Extended Bose–Hubbard model on the Laves graph at filling 1/2

Each site of the infinite Laves graph (the cubic (10,3)-a net) holds any number of bosons, n = b†b. A site has 3 neighbours.
H = −Σ_⟨ij⟩ K_ij + Σ_⟨ij⟩ n_i n_j + Σ u_i, with K_ij = b_i†b_j + h.c. and u = (5/2)n(n − 1).
Bound e, the lowest energy per site at mean density ⟨n⟩ = 1/2.

Bounds and percentage ranges are rounded outwards (lower ends down, upper ends up). Gaps and other percentages come from the printed numbers.

Anderson's bound writes H as a sum of overlapping cluster Hamiltonians h, each at least its lowest level. Single bonds need no chemical potential here. Each h conserves N = Σ n, so small N can be diagonalized (levels at or near the minimum are rounded down, to certified floors). For the tail of large N, h is bounded by a sum of one-site floors, since ±K_ij ≤ n_i + n_j, and n_i n_j ≥ 0.
A bond has h = −K₁₂ + n₁n₂ + (1/3)(u₁ + u₂). On |1, 1⟩, |2, 0⟩ (symmetrized) it is [1, −2; −2, 5/3]. For N = 0…3 the lowest levels are 0, −1.0001, −0.694, 0.93. For whole n the floor is (5/6)n² − (11/6)n ≥ 0.7n − 26/15 on each end, so h ≥ 0.7N − 52/15, which is at least −0.6667 from N = 4 on. So e ≥ 3/2 × (−1.0001) ≥ −1.501.

For the star of bonds around a site, let h be 0.67u + 0.33n at the centre, plus the mean of 0.33u + 0.56n − 1.5K + 1.5n n_centre over its 3 neighbours. For N = 0…7 the lowest levels are 0, −0.611, −0.6279, −0.4, 0.045, 0.706, 1.562, 2.616. For whole n the floor is 1.675n² − 2.845n ≥ 0.79n − 1.96 on the centre and 0.275n² − (353/600)n ≥ 0.79n − 1.66 on each of 3 tips, so h ≥ 0.79N − 6.94, which is at least −0.62 from N = 8 on. The stars add up to H with u replaced by u + 0.89n, so e ≥ −0.445 − 0.6279 ≥ −1.073.

Trial states bound e from above. The best Gutzwiller product of one-site states that was found has probabilities P(0), P(1), … ≈ 0.543, 0.415, 0.041, 0.001, <0.001, … with |⟨b⟩| = 0.67. From its unrounded amplitudes, on-site energy 0.223, neighbours' interaction 0.375 and hopping −1.351 give e ≤ −0.753. Products of clusters of 2 sites, holding 1/3 of the bonds, give −0.792. Those of 4 sites, holding 1/2 of the bonds, give −0.814.

In the table, a cluster's bonds first have equal weights within a class, each with its share of its ends. Then each u, n, K_ij and n_i n_j gets its own weight. The chemical potential is optimized for every entry. Sectors up to the listed N are certified one by one, on symmetric states, which hold the lowest level by Perron–Frobenius. A double star is a bond and every bond that touches it. Gaps from the reweighted bounds to −0.814 are relative to T = 1.34, the size of the hopping energy in the cluster product.
clusters | sites | N ≤ | states in the largest sector | e ≥ (equal) | e ≥ (reweighted) | gap | seconds
bonds | 2 | 24 | 13 | −1.501 | −1.501 | 51% | 0.04
stars | 4 | 8 | 41 | −1.081 | −1.073 | 19% | 0.06
double stars | 6 | 18 | 5273 | −1.024 | −0.992 | 13% | 2

Once averaged over the lattice's symmetries, a state has the same ⟨n⟩, ⟨u⟩ and ⟨K⟩ throughout each class, and reweighting exploits that. The optimum of the equally weighted double stars has these uncertified averages:
part | averages | its best share of the class's u or K
α: 2 sites of degree 3 | ⟨n⟩ = 0.50, ⟨u⟩ = 0.180 | 0.84
β: 4 sites of degree 1 | ⟨n⟩ = 0.50, ⟨u⟩ = 0.119 | 0.16
1 bond α–α | ⟨K⟩ = 0.83 | 0.60
4 bonds α–β | ⟨K⟩ = 0.96 | 0.40
After reweighting, ⟨u⟩ = 0.158 on sites and ⟨K⟩ = 0.93 on bonds. Leaving the weights of n, of u or of the bonds unoptimized gives −0.998, −1.007 or −1.021. With all weights free, also making equivalent sites agree on every P(n) up to n = 4 adds nothing visible. At the reweighted optimum (−0.992) the 6-site cluster has N = 3, and P(n) ≈ 0.531, 0.438, 0.031, <0.001, … on a site of degree 3, against 0.539, 0.422, 0.038, 0.001, <0.001, … in the cluster product. Thus −0.992 ≤ e ≤ −0.814, and the Gutzwiller bound is too high by 4.5% to 18% of T.

With the hopping scaled by s, using reweighted double stars:
s | e ≥ | Gutzwiller e ≤ | its largest |⟨b⟩|
1/4 | −0.078 | 0.001 | 0
1/2 | −0.330 | −0.113 | 0.63
3/4 | −0.649 | −0.422 | 0.66
5/4 | −1.344 | −1.096 | 0.68
3/2 | −1.703 | −1.447 | 0.69
2 | −2.430 | −2.162 | 0.69
As e is concave in s, the true hopping energy at s = 1 is at least (−2.43 + 0.814)/1 = −1.616 and at most (−0.814 + 0.078)/0.75 < −0.981.